Raising a lower bound with many small moment matrices: 8 electrons in 6 orbitals of N-methylacetamide with its N–C3 bond stretched to 1.60 Å

N-methylacetamide (C₃H₇NO, SMILES CNC(C)=O, with its heavy atoms numbered from the left), with its N–C3 bond stretched from 1.35 to 1.60 Å. Its heavy atoms lie in the xy plane. Bond lengths in Å: C3–O 1.21. We keep 8 electrons in 6 localized RHF/6-31G orbitals, and freeze the other 32. Filled in the mean field: 1 = σ(N–C3), 2 = πz(C3–O), 3 = p(O), 4 = pz(N). Empty: 5 = σ*(N–C3), 6 = πz*(C3–O).

Let a_p and b_p remove an up and a down electron from orbital p, and E_pq = a_p†a_q + b_p†b_q. Then H = Σ h_pq E_pq + ½ Σ (pq|rs) (E_pq E_rs − δ_qr E_ps) is defined by these rounded integrals, with h_pq = h_qp and (pq|rs) = (qp|rs) = (rs|pq). Any others are set to zero. That can drop small repulsion integrals, apart from their mean field, which we add to h. With that and the rounding, this H is only a model of the active space. Energies are in millihartree.
h11 = −3677, h22 = −3384, h33 = −3411, h44 = −2956, h55 = −2945, h66 = −2938, h13 = 88, h15 = −23, h24 = −17, h26 = 157, h35 = 22, h46 = −38
(11|11) = 687, (11|22) = 320, (11|33) = 289, (11|44) = 524, (11|55) = 626, (11|66) = 420, (22|22) = 595, (22|33) = 588, (22|44) = 239, (22|55) = 372, (22|66) = 502, (33|33) = 732, (33|44) = 225, (33|55) = 347, (33|66) = 462, (44|44) = 610, (44|55) = 481, (44|66) = 311, (55|55) = 633, (55|66) = 469, (66|66) = 539
(14|14) = 50, (15|15) = 166, (16|16) = 19, (23|23) = 28, (25|25) = 9, (26|26) = 146, (35|35) = 37, (36|36) = 12, (45|45) = 23, (46|46) = 40, (56|56) = 28
(11|15) = 47, (11|24) = 17, (11|26) = 79, (11|35) = 61, (11|46) = −27, (22|13) = −17, (22|15) = −72, (22|24) = −14, (22|26) = −105, (22|35) = −54, (22|46) = 56, (33|13) = −14, (33|15) = −54, (33|24) = −23, (33|26) = −151, (33|35) = −97, (33|46) = 48, (44|13) = 22, (44|15) = 126, (44|26) = 43, (44|35) = 45, (44|46) = −88, (55|24) = 15, (55|26) = 75, (55|35) = 50, (55|46) = −11, (66|13) = −19, (66|15) = −88, (66|24) = 9, (66|26) = 19, (66|46) = 49
(12|14) = 8, (12|16) = 10, (12|56) = −12, (13|15) = 29, (13|46) = −11, (14|25) = −8, (14|45) = 25, (14|56) = −21, (15|24) = −12, (15|26) = −27, (15|46) = −61, (16|25) = −11, (16|45) = −10, (16|56) = −18, (23|36) = −16, (23|56) = 8, (24|26) = 28, (24|35) = 10, (25|56) = 13, (26|35) = 57, (35|46) = −11

E₀ is the lowest energy of this finite-basis H for 8 electrons with total spin 0. ⟨H⟩ is linear in the moments γ_pq = ⟨E_pq⟩ and Γ(pq|rs) = ⟨E_pq E_rs⟩ − δ_qr γ_ps, the spin-free one- and two-electron reduced density matrices (RDMs). As H is real, we can take the state to be real, with γ_pq = γ_qp and Γ(pq|rs) = Γ(rs|pq) = Γ(qp|sr). Minimizing ⟨H⟩ over all values of the moments that meet a chosen set of necessary conditions is a semidefinite program, and gives a lower bound (the variational 2-RDM method, or bootstrap).

Our operators are the excitations E_pq, the triplet excitations M_pq = √6 b_p†a_q, the singlet pairs S_pq = b_q a_p + b_p a_q, the triplet pairs T_pq = √6 a_q a_p, the hole pairs S† and T†, and c_p = √2 a_p and c†. The square roots only clear fractions. Averaging a state over all directions of its spin leaves γ and Γ unchanged, so we always do so, for trial states too. Then γ and Γ determine the averages of our operators' products. Normal ordering gives
⟨S_pq†S_rs⟩ = Γ(pr|qs) + Γ(ps|qr)
⟨T_pq†T_rs⟩ = Γ(pr|qs) − Γ(ps|qr)
For holes, add 2δ_pq w_rs + 2δ_rs w_pq − δ_ps w_rq − δ_rq w_ps to each Γ(pq|rs), where w = δ − γ.

The N-representability conditions that we impose are:
- Sum rules, two for the number of electrons and one for the total spin: Σ γ_pp = 8, Σ_r Γ(pq|rr) = 7γ_pq and Σ_r Γ(pr|rq) = −2γ_pq.
- Box bounds: 0 ≤ γ_pp ≤ 2, 0 ≤ Γ(pp|qq) ≤ 4, and any other γ is within ±1 and Γ within ±2.
- ⟨A†A⟩ ≥ 0 for each single operator A above.
- The square O†O has ⟨O†O⟩ ≥ 0 for every real combination O of the operators in a chosen basis, so that their moment matrix ⟨A†B⟩ is positive semidefinite. It has a block for each type of operator, and the constant 1 counts as type E. Complete blocks give the P (S, T), Q (S†, T†) and G (E, M) conditions.

This H is small enough to diagonalize, so we do that first. To make a trial state, we take the main kets of the exact lowest state, and optimize and round their amplitudes. This trial state, which we don't normalize, gives an upper bound. In its kets, pq creates the singlet pair a_p†b_q† + a_q†b_p†, and pp creates a_p†b_p†.
ψ = 200|11 22 33 44⟩ − 30|11 33 44 66⟩ − 19|22 33 44 55⟩ − 8|11 26 35 44⟩ − 7|11 22 33 66⟩ + 7|15 22 33 46⟩ + 6|11 22 33 46⟩ + 6|11 26 33 44⟩ + 4|11 22 35 44⟩ + 4|11 22 35 46⟩ − 4|11 22 44 55⟩ + 4|11 35 44 66⟩ − 3|11 22 33 55⟩ − 3|12 33 44 56⟩ + 3|33 44 55 66⟩ − 2|14 22 33 56⟩ − 2|15 22 33 66⟩ − 2|22 33 44 66⟩ + 2|22 33 46 55⟩ + |11 24 35 66⟩ + |11 26 44 55⟩ + |13 22 44 55⟩ − |13 22 46 55⟩
Its energy is U ≈ −15708.207, and its correlation energy, counted from its first ket, is 60. The orbitals hold 1.97, 1.95, 1.99, 1.99, 0.04 and 0.07 electrons, each rounded separately. By the gap we mean U minus the lower bound, and by a gain or loss a rise or fall of the lower bound. We also solve with complete blocks beforehand, and use that bound and E₀ to judge our progress and decide when to stop.

We start with these operators in the basis:
Complete blocks: E, T
The bound is then −15766.9.

Small matrices are cheaper than large ones, so instead of enlarging that basis we now choose small sets of operators of one type, and require each set's own moment matrix to be positive semidefinite. Sets may overlap. A step can start a new set, extend one, or merge two, and its cost is the number of new entries below the diagonal. At each step we look for moves that would rule out the current minimizer, and shortlist them by cheap estimates that use ψ. We try each candidate by solving again, and keep the one that gains most for its cost. Those that we show or work through are picked afterwards: the best of each sort of move, and a random sample of the others. Choices are made before rounding, and ties or very near ties are broken arbitrarily. Gains, losses and computed bounds follow from the rounded gaps, so a very small gain or loss shows as zero. Moments, matrix entries, weights and other diagnostics are each rounded from unrounded values, so they can disagree in the last digits, or show as zero when small. Numbers are computed in floating point unless they are called proved. Proved bounds are rounded outwards, and the windows between them come from the printed numbers, as do percentages. By the minimizer we mean the optimal moments, taken near their analytic centre if they aren't unique.

Steps 1 to 10, showing only what we keep:
step | gap | choice | cost | gain
1 | 58.7 | start {M26, M62} | 1 | 11.6
2 | 47.1 | start {M15, M51} | 1 | 10.6
3 | 36.5 | start {S44†, S66†} | 1 | 3.3
4 | 33.2 | start {S14†, S56†} | 1 | 1.9
5 | 31.3 | start {S33†, S55†} | 1 | 1.6
6 | 29.72 | add M46 to {M15, M51} | 2 | 2.14
7 | 27.58 | start {T15†, T26†} | 1 | 0.89
8 | 26.69 | start {S23†, S56†} | 1 | 0.86
9 | 25.83 | add M66 to {M26, M62} | 2 | 1.87
10 | 23.96 | start {S44†, S46†} | 1 | 0.93

The dual solution is a certificate: it writes ⟨H⟩ as the bound plus nonnegative terms, such as weighted squares. A term's slack is its value in ψ, so the slacks add up to the gap and show where the bound, or ψ, falls short. In a tight certificate, an operator's square can therefore have a large weight only if the operator nearly annihilates ψ. A certificate's split into squares isn't unique, so squares that we quote in different places can come from different splits.

Step 11. The gap is 23.03. We try 22 candidates, and show 6.
Terms with most slack, taking at most one from each block: the square of E11 + 0.93 E55 + 0.77 E44 − 3.85 + … with weight 319 has 5.
candidate | a violated O | ⟨O†O⟩ | in ψ | cost | gain
merge {S44†, S66†} and {S33†, S55†} | S33† + S44† + 0.2 S66† + 0.1 S55† | −0.23 | 0.12 | 4 | 2.06
add S55† to {S44†, S66†} | S44† + 0.1 S55† + 0.1 S66† | −0.036 | 0.046 | 2 | 1.04
add S66† to {S33†, S55†} | S33† + 0.1 S66† | −0.029 | 0.040 | 2 | 0.90
start {S33†, S66†} | S33† + 0.1 S66† | −0.029 | 0.040 | 1 | 0.27
start {T15†, T35†} | T15† − T35† | −0.039 | 0.0024 | 1 | 0.22
start {T23†, T56†} | T23† − 0.05 T56† | −0.015 | 0.0035 | 1 | 0.46
We add S55† to {S44†, S66†}.

Step 12. The gap is 21.99. We try 19 candidates, and show 8.
The minimizer has Γ(36|36) = −0.19 (0.00 in ψ; coefficient 12 in ⟨H⟩, counting every term with this moment) and Γ(33|33) = 1.94 (1.98 in ψ). For A = S33† and B = S66†,
⟨A†A⟩ = 4 − 4γ33 + 2Γ(33|33) = 0.010
⟨A†B⟩ = 2Γ(36|36) = −0.38, ⟨B†B⟩ = 4 − 4γ66 + 2Γ(66|66) = 3.68
So O = A + 0.1B has ⟨O†O⟩ = −0.029, against 0.040 in ψ.
candidate | a violated O | ⟨O†O⟩ | in ψ | cost | gain
merge {S33†, S55†} and {S44†, S55†, S66†} | S33† + 0.7 S44† + 0.2 S66† | −0.10 | 0.12 | 2 | 1.02
add S11† to {S33†, S55†} | S11† + 0.7 S33† + 0.1 S55† | −0.053 | 0.0023 | 2 | 0.59
add S22† to {S33†, S55†} | S33† + 0.7 S22† | −0.077 | 0.045 | 2 | 0.59
add S66† to {S33†, S55†} | S33† + 0.1 S66† | −0.029 | 0.040 | 2 | 0.89
start {S11†, S55†} | S11† + 0.1 S55† | −0.021 | 0.0019 | 1 | 0.33
start {S22†, S33†} | S33† + 0.7 S22† | −0.077 | 0.045 | 1 | 0.29
start {S22†, S33†, S66†} | S33† + 0.9 S22† + 0.2 S66† | −0.30 | 0.022 | 3 | 1.05
start {T23†, T56†} | T23† − 0.05 T56† | −0.015 | 0.0035 | 1 | 0.45
We merge {S33†, S55†} and {S44†, S55†, S66†}.

Step 13. The gap is 20.97. We try 20 candidates, and show 5.
The off-diagonal moments that lower the minimizer's energy most, relative to ψ, are Γ(44|46) = 0.12 (0.06 in ψ; coefficient −176 in ⟨H⟩), Γ(26|35) = −0.23 (−0.15 in ψ; coefficient 114 in ⟨H⟩) and Γ(33|35) = 0.07 (0.03 in ψ; coefficient −194 in ⟨H⟩).
The minimizer has Γ(16|16) = −0.20 (−0.02 in ψ; coefficient 19 in ⟨H⟩), Γ(11|11) = 1.941 (1.967 in ψ), γ11 = 1.966, γ55 = 0.06, γ66 = 0.11, Γ(15|15) = −0.20, Γ(55|55) = 0.02, Γ(56|56) = 0.00 and Γ(66|66) = 0.06. For O = S11† + 0.1 S55† + 0.1 S66†,
⟨O†O⟩ = [4 − 4γ11 + 2Γ(11|11)] + 0.01[4 − 4γ55 + 2Γ(55|55)] + 0.01[4 − 4γ66 + 2Γ(66|66)] + 0.4Γ(15|15) + 0.4Γ(16|16) + 0.04Γ(56|56) = 0.018 + 0.038 + 0.037 − 0.080 − 0.080 + 0.000 = −0.067, against 0.033 in ψ.
candidate | a violated O | ⟨O†O⟩ | in ψ | cost | gain
add S11† to {S33†, S44†, S55†, S66†} | S11† + 0.1 S55† + 0.1 S66† | −0.067 | 0.033 | 4 | 1.50
add T46† to {T15†, T26†} | T26† + 0.9 T46† | −0.086 | 0.0043 | 2 | 0.40
start {S11†, S55†, S66†} | S11† + 0.1 S55† + 0.1 S66† | −0.067 | 0.033 | 3 | 1.04
start {S22†, S33†, S66†} | S22† + 0.8 S33† + 0.2 S66† | −0.15 | 0.015 | 3 | 0.47
start {T23†, T56†} | T23† − 0.05 T56† | −0.015 | 0.0035 | 1 | 0.49
We start {T23†, T56†}.

Step 14. The gap is 20.48. We try 22 candidates, and show 7.
candidate | a violated O | ⟨O†O⟩ | in ψ | cost | gain
add M15 to {M26, M62, M66} | M26 − 0.8 M15 − 0.2 M62 | −0.13 | 0.065 | 3 | 0.71
add S11† to {S33†, S44†, S55†, S66†} | S11† + 0.1 S55† + 0.1 S66† | −0.068 | 0.033 | 4 | 1.57
start {M16, M25} | M25 − 0.8 M16 | −0.072 | 0.026 | 1 | 0.05
start {M16, M25, M61} | M16 − 0.8 M25 − 0.1 M61 | −0.17 | 0.059 | 3 | 0.18
start {S11†, S55†} | S11† + 0.1 S55† | −0.025 | 0.0019 | 1 | 0.51
start {S12†, S34†} | S12† + S34† | −0.060 | 0.0053 | 1 | 0.09
start {S22†, S33†, S66†} | S22† + 0.8 S33† + 0.2 S66† | −0.13 | 0.015 | 3 | 0.42
We start {S11†, S55†}.

Step 15. The gap is 19.97. We try 21 candidates, and show 6.
candidate | a violated O | ⟨O†O⟩ | in ψ | cost | gain
merge {S33†, S44†, S55†, S66†} and {S11†, S55†} | S11† + 0.7 S44† + 0.1 S55† + 0.1 S66† | −0.080 | 0.019 | 3 | 1.06
add S66† to {S11†, S55†} | S11† + 0.1 S55† + 0.1 S66† | −0.034 | 0.033 | 2 | 0.66
start {S14†, S45†} | S45† + 0.9 S14† | −0.026 | 0.0032 | 1 | 0.33
start {S22†, S66†} | S22† + 0.16 S66† | −0.023 | 0.0045 | 1 | 0.17
start {T15†, T35†} | T15† − T35† | −0.048 | 0.0024 | 1 | 0.48
start {T26†, T46†} | T26† + 0.8 T46† | −0.080 | 0.0038 | 1 | 0.37
We start {T15†, T35†}.

Step 16. The gap is 19.49. We try 20 candidates, and show 6.
Slack in each block or other part of the certificate, leaving out any that rounds to zero: single operators 0.3, E 15.9, M 0.9, S† 2.1, T† 0.3.
The minimizer has Γ(24|33) = 0.04 (0.00 in ψ; coefficient −46 in ⟨H⟩) and Γ(33|44) = 3.88 (3.96 in ψ). For A = T23† and B = T34†,
⟨A†A⟩ = 6 − 3γ22 − 3γ33 + Γ(22|33) − Γ(23|32) = 0.012
⟨A†B⟩ = 3γ24 + Γ(23|34) − Γ(24|33) = −0.040, ⟨B†B⟩ = 6 − 3γ33 − 3γ44 + Γ(33|44) − Γ(34|43) = 0.010
So O = A + B has ⟨O†O⟩ = −0.058, against 0.024 in ψ.
candidate | a violated O | ⟨O†O⟩ | in ψ | cost | gain
merge {S33†, S44†, S55†, S66†} and {S11†, S55†} | S11† + 0.8 S44† + 0.2 S66† + 0.1 S55† | −0.15 | 0.10 | 3 | 0.98
add M44 to {M15, M46, M51} | M46 + 0.7 M44 | −0.034 | 0.0089 | 3 | 0.78
add M64 to {M15, M46, M51} | M46 − 0.08 M64 | −0.013 | 0.014 | 3 | 0.75
add S66† to {S11†, S55†} | S11† + 0.1 S55† + 0.1 S66† | −0.037 | 0.033 | 2 | 0.73
add T34† to {T23†, T56†} | T23† + T34† | −0.058 | 0.024 | 2 | 0.47
start {M33, M35} | M35 + 0.6 M33 | −0.037 | 0.0076 | 1 | 0.37
We start {M33, M35}.

Step 17. The gap is 19.12. We try 21 candidates, and show 6.
candidate | a violated O | ⟨O†O⟩ | in ψ | cost | gain
merge {S33†, S44†, S55†, S66†} and {S11†, S55†} | S11† + 0.8 S44† + 0.2 S66† + 0.1 S55† | −0.15 | 0.10 | 3 | 1.00
add S22† to {S33†, S44†, S55†, S66†} | S22† + 0.9 S33† + 0.2 S66† | −0.16 | 0.015 | 4 | 0.72
add S66† to {S11†, S55†} | S11† + 0.1 S55† + 0.1 S66† | −0.036 | 0.033 | 2 | 0.72
start {S22†, S33†, S66†} | S22† + 0.9 S33† + 0.2 S66† | −0.16 | 0.015 | 3 | 0.46
start {S26†, S33†} | S33† − 0.8 S26† | −0.043 | 0.012 | 1 | 0.11
start {T26†, T46†} | T26† + 0.8 T46† | −0.056 | 0.0038 | 1 | 0.25
We add S66† to {S11†, S55†}.

Step 18. The gap is 18.40. We try 21 candidates, and show 6.
candidate | a violated O | ⟨O†O⟩ | in ψ | cost | gain
merge {M15, M46, M51} and {M26, M62, M66} | M15 − M26 + 0.3 M66 − 0.2 M51 + 0.2 M62 | −0.30 | 0.070 | 9 | 1.99
add M15 to {M26, M62, M66} | M26 − 0.8 M15 − 0.2 M62 | −0.10 | 0.065 | 3 | 0.81
add M46 to {M26, M62, M66} | M26 − 0.9 M46 − 0.2 M62 | −0.16 | 0.032 | 3 | 0.20
add T34† to {T23†, T56†} | T23† + 0.9 T34† | −0.045 | 0.023 | 2 | 0.46
start {S24†, S44†} | S24† − 0.7 S44† | −0.042 | 0.0033 | 1 | 0.07
start {T26†, T46†} | T26† + 0.8 T46† | −0.062 | 0.0038 | 1 | 0.31
We start {T26†, T46†}.

Step 19. The gap is 18.09. We try 18 candidates, and show 6.
The minimizer has Γ(23|23) = −0.031 (0.000 in ψ; coefficient 28 in ⟨H⟩), Γ(22|22) = 1.906 (1.938 in ψ), Γ(36|36) = −0.06 (0.00 in ψ; coefficient 12 in ⟨H⟩), γ22 = 1.934, γ33 = 1.977, γ66 = 0.11, Γ(26|26) = −0.29, Γ(33|33) = 1.961 and Γ(66|66) = 0.07. For O = S22† + 0.9 S33† + 0.2 S66†,
⟨O†O⟩ = [4 − 4γ22 + 2Γ(22|22)] + 0.81[4 − 4γ33 + 2Γ(33|33)] + 0.04[4 − 4γ66 + 2Γ(66|66)] + 3.6Γ(23|23) + 0.8Γ(26|26) + 0.72Γ(36|36) = 0.076 + 0.011 + 0.148 − 0.112 − 0.232 − 0.043 = −0.152, against 0.015 in ψ.
candidate | a violated O | ⟨O†O⟩ | in ψ | cost | gain
merge {S33†, S44†, S55†, S66†} and {S11†, S55†, S66†} | S11† + 0.9 S44† + 0.1 S55† | −0.090 | 0.0088 | 2 | 0.51
add M64 to {M15, M46, M51} | M46 − 0.7 M15 + 0.1 M51 − 0.1 M64 | −0.045 | 0.027 | 3 | 0.78
start {S11†, S13†} | S13† − 0.5 S11† | −0.016 | 0.0072 | 1 | 0.27
start {S22†, S26†, S33†} | S33† − 0.8 S26† + 0.7 S22† | −0.15 | 0.030 | 3 | 0.70
start {S22†, S33†, S66†} | S22† + 0.9 S33† + 0.2 S66† | −0.15 | 0.015 | 3 | 0.45
start {S34†, S56†} | S34† − 0.06 S56† | −0.0071 | 0.0032 | 1 | 0.21
We start {S11†, S13†}.

Step 20. The gap is 17.82. We try 18 candidates, and show 8.
candidate | a violated O | ⟨O†O⟩ | in ψ | cost | gain
merge {S44†, S46†} and {S11†, S55†, S66†} | S11† + S44† + 0.1 S55† + 0.1 S66† | −0.16 | 0.015 | 6 | 1.50
add M64 to {M15, M46, M51} | M46 − 0.1 M64 | −0.014 | 0.027 | 3 | 0.80
add S24† to {S44†, S46†} | S24† − 0.8 S44† | −0.085 | 0.0042 | 2 | 0.31
add S22† to {S33†, S44†, S55†, S66†} | S22† + 0.8 S33† + 0.2 S66† | −0.15 | 0.015 | 4 | 0.80
start {S12†, S56†} | S12† − 0.1 S56† | −0.021 | 0.010 | 1 | 0.25
start {S22†, S66†} | S22† + 0.16 S66† | −0.023 | 0.0045 | 1 | 0.18
start {S24†, S44†} | S24† − 0.8 S44† | −0.085 | 0.0042 | 1 | 0.25
start {T24†, T46†} | T24† − 0.6 T46† | −0.020 | 0.0007 | 1 | 0.12
We add M64 to {M15, M46, M51}.

Step 21. The gap is 17.02. We try 18 candidates, and show 6.
Terms with most slack: the square of E11 + 0.98 E55 + 0.85 E44 − 3.91 + … with weight 267 has 3.5; the square of S33† + 0.72 S44† + 0.08 S55† + 0.08 S66† with weight 44 has 1.1.
The minimizer has Γ(14|14) = −0.028 (0.003 in ψ; coefficient 50 in ⟨H⟩), Γ(44|44) = 1.938 (1.98 in ψ), Γ(45|45) = −0.10 (−0.03 in ψ; coefficient 23 in ⟨H⟩), γ11 = 1.966, γ44 = 1.962, γ55 = 0.05, Γ(11|11) = 1.958, Γ(15|15) = −0.20 and Γ(55|55) = 0.01. For O = S11† + S44† + 0.2 S55†,
⟨O†O⟩ = [4 − 4γ11 + 2Γ(11|11)] + [4 − 4γ44 + 2Γ(44|44)] + 0.04[4 − 4γ55 + 2Γ(55|55)] + 4Γ(14|14) + 0.8Γ(15|15) + 0.8Γ(45|45) = 0.052 + 0.028 + 0.153 − 0.112 − 0.160 − 0.080 = −0.119, against 0.042 in ψ.
candidate | a violated O | ⟨O†O⟩ | in ψ | cost | gain
merge {S44†, S46†} and {S11†, S55†, S66†} | S11† + S44† + 0.2 S55† + 0.1 S66† | −0.17 | 0.047 | 6 | 1.41
merge {S33†, S44†, S55†, S66†} and {S11†, S55†, S66†} | S11† + S44† + 0.2 S55† | −0.12 | 0.042 | 2 | 0.49
add S22† to {S33†, S44†, S55†, S66†} | S22† + 0.8 S33† + 0.2 S66† | −0.15 | 0.015 | 4 | 0.80
start {S11, S55} | S55 + 0.1 S11 | −0.023 | 0.0050 | 1 | 0.34
start {S12†, S56†} | S12† − 0.1 S56† | −0.021 | 0.010 | 1 | 0.15
start {S26†, S33†} | S33† − 0.8 S26† | −0.050 | 0.012 | 1 | 0.15
We start {S11, S55}.

Step 22. The gap is 16.68. We try 20 candidates, and show 6.
The minimizer has Γ(24|24) = 0.041 (0.010 in ψ; coefficient 0 in ⟨H⟩), Γ(44|44) = 1.937 (1.98 in ψ), Γ(22|22) = 1.901 (1.94 in ψ), γ22 = 1.935 and γ44 = 1.961. For O = S44† − 0.8 S22†,
⟨O†O⟩ = [4 − 4γ44 + 2Γ(44|44)] + 0.64[4 − 4γ22 + 2Γ(22|22)] − 3.2Γ(24|24) = 0.030 + 0.040 − 0.131 = −0.061, against 0.031 in ψ.
candidate | a violated O | ⟨O†O⟩ | in ψ | cost | gain
merge {S44†, S46†} and {S11†, S55†, S66†} | S11† + S44† + 0.2 S55† + 0.1 S66† | −0.15 | 0.047 | 6 | 1.29
merge {S33†, S44†, S55†, S66†} and {S11†, S55†, S66†} | S11† + 0.9 S44† + 0.2 S55† | −0.095 | 0.042 | 2 | 0.39
add M51 to {M26, M62, M66} | M26 − 0.16 M62 + 0.06 M51 | −0.010 | 0.020 | 3 | 0.67
start {M24, M42, M44} | M42 + M44 + 0.8 M24 | −0.32 | 0.12 | 3 | 0.20
start {S22†, S26†, S33†} | S33† − 0.8 S26† + 0.7 S22† | −0.15 | 0.030 | 3 | 0.65
start {S22†, S44†} | S44† − 0.8 S22† | −0.061 | 0.031 | 1 | 0.07
We add M51 to {M26, M62, M66}.

Step 23. The gap is 16.01. We try 19 candidates, and show 8.
The minimizer has Γ(14|14) = −0.027 (0.003 in ψ; coefficient 50 in ⟨H⟩), Γ(44|44) = 1.937 (1.98 in ψ), Γ(45|45) = −0.10 (−0.03 in ψ; coefficient 23 in ⟨H⟩), γ11 = 1.966, γ44 = 1.961, γ55 = 0.05, Γ(11|11) = 1.959, Γ(15|15) = −0.202 and Γ(55|55) = 0.02. For O = S11† + 0.9 S44† + 0.2 S55†,
⟨O†O⟩ = [4 − 4γ11 + 2Γ(11|11)] + 0.81[4 − 4γ44 + 2Γ(44|44)] + 0.04[4 − 4γ55 + 2Γ(55|55)] + 3.6Γ(14|14) + 0.8Γ(15|15) + 0.72Γ(45|45) = 0.054 + 0.024 + 0.154 − 0.097 − 0.162 − 0.072 = −0.099, against 0.042 in ψ.
candidate | a violated O | ⟨O†O⟩ | in ψ | cost | gain
merge {S44†, S46†} and {S11†, S55†, S66†} | S11† + S44† + 0.2 S55† + 0.1 S66† | −0.17 | 0.047 | 6 | 1.32
merge {S33†, S44†, S55†, S66†} and {S11†, S55†, S66†} | S11† + 0.9 S44† + 0.2 S55† | −0.10 | 0.042 | 2 | 0.47
add S22 to {S11, S55} | S55 + 0.1 S11 + 0.1 S22 | −0.036 | 0.044 | 2 | 0.45
add S24† to {S44†, S46†} | S24† − 0.9 S44† | −0.093 | 0.0053 | 2 | 0.32
add S11† to {S33†, S44†, S55†, S66†} | S11† + 0.9 S44† + 0.2 S55† | −0.10 | 0.042 | 4 | 0.47
add S22† to {S33†, S44†, S55†, S66†} | S22† + 0.8 S33† + 0.2 S66† | −0.15 | 0.015 | 4 | 0.81
start {S22†, S26†, S33†} | S33† − 0.8 S26† + 0.6 S22† | −0.14 | 0.022 | 3 | 0.67
start {S34†, S56†} | S34† − 0.06 S56† | −0.0068 | 0.0032 | 1 | 0.22
We merge {S33†, S44†, S55†, S66†} and {S11†, S55†, S66†}.

Steps 24 to 30, showing only what we keep:
step | gap | choice | cost | gain
24 | 15.54 | start {S14†, S45†} | 1 | 0.67
25 | 14.87 | start {S24†, S44†} | 1 | 0.27
26 | 14.60 | start {S34†, S56†} | 1 | 0.27
27 | 14.33 | add S22 to {S11, S55} | 2 | 0.49
28 | 13.84 | merge {S14†, S56†} and {S14†, S45†} | 1 | 0.20
29 | 13.64 | add M15 to {M26, M51, M62, M66} | 4 | 0.63
30 | 13.01 | start {S22†, S26†, S33†} | 3 | 0.40

We stop here to keep the program small. We end with 16 sets and 45 entries, for which the bound is −15720.82 and the gap is 12.61:
set | loss if removed
M33, M35 | 0.06
M15, M46, M51, M64 | 0.95
M15, M26, M51, M62, M66 | 16.41
S11, S22, S55 | 0.75
S23†, S56† | 1.23
S44†, S46† | 1.37
S11†, S13† | 0.54
S11†, S33†, S44†, S55†, S66† | 7.91
S24†, S44† | 0.11
S34†, S56† | 0.23
S14†, S45†, S56† | 1.85
S22†, S26†, S33† | 0.40
T15†, T26† | 0.29
T23†, T56† | 0.78
T15†, T35† | 0.65
T26†, T46† | 0.42
Merging all the sets of each type would take 159 entries and leave a gap of 8.99.

Completing every block, which gives all of P, Q and G, would leave a gap of 2.920. Adding the T1 and T2 conditions as well, ⟨O†O + OO†⟩ ≥ 0 for every cubic O, would leave 0.817.

The sum-of-squares certificate for the conditions that we chose, rounded to rational numbers and verified in exact arithmetic, proves E₀ ≥ −15720.82. These are some of its main squares:
weight | operator | slack
419 | E15 + 0.27 E44 + 0.2 E11 − 0.85 + … | 0.9
256 | E11 + 0.97 E55 + 0.86 E44 − 4.07 + … | 2.8
117 | E35 − 0.41 E26 + 0.21 E66 − 0.27 + … | 0.5
82 | E26 + 0.55 E46 + 0.36 E66 − 0.58 + … | 0.8
62 | M26 − 0.35 M66 − 0.15 M62 − 0.1 M15 + … | 0.4
53 | S11† + 0.11 S55† + 0.04 S66† | 0.3
Since E15 puts an electron into the nearly full σ(N–C3), it nearly annihilates ψ, and its square averages to only 0.031 there.
The sum E11 + E55 counts the electrons in σ(N–C3) and σ*(N–C3) together, and that number fluctuates much less than its parts: its variance is 0.012 in ψ, against 0.043 for E11 alone.
Since E35 puts an electron into the nearly full p(O), it nearly annihilates ψ, and its square averages to only 0.019 there.

With the trial state, we have proved −15720.82 ≤ E₀ ≤ −15708.20, a window of 12.62, or 21% of ψ's correlation energy. Our earlier diagonalization gave E₀ ≈ −15708.95, so the lower bound is off by 11.87 and the upper by 0.75.